6 to 39 fermions held together by an exponential well

N identical fermions move in the three-dimensional continuum at zero total momentum, with H = Σpᵢ²/2m + Σv(rᵢⱼ) over all pairs and v(r) = −12 exp(−r). Units are ħ = m = 1. They have two spin states. Bound the bottom E of the spectrum when these hold 3 + 3, 8 + 8 or 20 + 19 particles.

Bounds are rounded outwards (lower ones down, upper ones up), with each boson energy in the summary rounded up. Gaps come from the printed numbers.

Pairs. At zero total momentum H is the sum over pairs of ap² + v with a = 2/N (Hall–Post), so an even pair is above that operator's lowest even level, and an odd pair above its lowest odd one (0 if there is none). Even pairs outnumber odd ones by at most Σ(column − row) over the Young diagram whose columns are the spin populations.
Stars. H is also half the sum, over each choice of a central particle, of the others moving independently around it in ap² + v with a = 1/(N − 1) (Lévy-Leblond). They must fill its levels by Pauli's rule. Let Fₙ be the sum of the lowest n states; labels such as 1p count the levels within a partial wave. A spin state with n particles then contributes [(N − n)Fₙ + nFₙ₋₁]/2.
Upper bounds come from determinants of oscillator orbitals, the lowest being exp(−r²/2s), filled in the order x, y, z, xx, xy, xz, yy, …. With Q quanta, their internal kinetic energy is (Q + (3/2)(N − 1))/2s, and their potential energy is a sum of Talmi integrals Iₖ, the means of v in the densities r²ᵏ exp(−r²/2s). As v is concave in r², any tangent α + λr² lies above it, and that solvable problem bounds E from the same side (envelope theory).

N = 3 + 3. At a = 1/3 the even and odd levels are at least −5.073 and −2.825. The diagram gives −3, so at least 9 of the 15 pairs are odd, and E ≥ 6 × (−5.073) + 9 × (−2.825) ≥ −55.87. At a = 1/5 the lowest states are at or above −5.954 (1s) and −3.864 (1p ×3), so E ≥ 3 F₃ + 3 F₂ = 3 × (−13.682) + 3 × (−9.818) ≥ −70.50. The determinant has Q = 4 and ⟨H⟩ = 5.75/s + 5I₀ + 8I₁ + 2I₂. At s = 0.188, I₀, I₁, … ≈ −6.257, −4.979, −4.144, so ⟨H⟩ ≈ 30.59 − 79.41 and E ≤ −48.82. The tangent at r = 0.896 has α ≈ −7.0929 and λ ≈ 2.7335, so E ≤ 15α + 11.5√(12λ) ≤ −40.52.

N = 8 + 8. At a = 1/8 the even and odd levels are at least −6.694 and −4.778. The diagram gives −48, so at least 84 of the 120 pairs are odd, and E ≥ 36 × (−6.694) + 84 × (−4.778) ≥ −642.4. At a = 1/15 the lowest states are at or above −7.573 (1s), −5.903 (1p ×3), −4.954 (2s) and −4.595 (1d ×5), so E ≥ 8 F₈ + 8 F₇ = 8 × (−44.021) + 8 × (−39.426) ≥ −667.6. The determinant has Q = 22 and ⟨H⟩ = 22.25/s + (345/16)I₀ + (137/2)I₁ − (77/8)I₂ + (63/2)I₃ + (129/16)I₄. At s = 0.0949, I₀, I₁, … ≈ −7.4941, −6.3683, −5.5885, −4.9959, −4.5218, so ⟨H⟩ ≈ 234.5 − 737.9 and E ≤ −503.4. The tangent at r = 0.723 has α ≈ −7.9287 and λ ≈ 4.0273, so E ≤ 120α + 44.5√(32λ) ≤ −446.2.

N = 20 + 19. At a = 2/39 the even and odd levels are at least −7.903 and −6.334. The diagram gives −342, so on average at least 541.5 of the 741 pairs are odd, and E ≥ 199.5 × (−7.903) + 541.5 × (−6.334) ≥ −5007. At a = 1/38 the lowest states are at or above −8.648 (1s), −7.324 (1p ×3), −6.516 (2s), −6.252 (1d ×5), −5.621 (2p ×3) and −5.342 (1f ×7), so E ≥ 9.5 F₂₀ + 20 F₁₉ + 9.5 F₁₈ = 9.5 × (−122.653) + 20 × (−117.311) + 9.5 × (−111.969) ≥ −4576. The determinant has Q = 87 and ⟨H⟩ = 72/s + ⟨V⟩. At s = 0.0526, ⟨H⟩ ≈ 1368.8 − 5044.6 and E ≤ −3675. The tangent at r = 0.608 has α ≈ −8.519 and λ ≈ 5.373, so E ≤ 741α + 144√(78λ) ≤ −3364.

Summary. The first bound puts every pair in the even level. The gap is between the best lower bound and the upper one, relative to the size of the lower bound.
N | no Pauli rule | parity | stars | upper bound | gap
3 + 3 | −76.10 | −55.87 | −70.50 | −48.82 | 13% (parity)
8 + 8 | −803.3 | −642.4 | −667.6 | −503.4 | 22% (parity)
20 + 19 | −5857 | −5007 | −4576 | −3675 | 20% (stars)
Subtracting the energy of a Gaussian state of as many bosons proves that antisymmetry costs at least −55.87 + 75.36 = 19.49 for N = 6, −642.4 + 799.7 = 157.3 for N = 16 and −4576 + 5841 = 1265 for N = 39.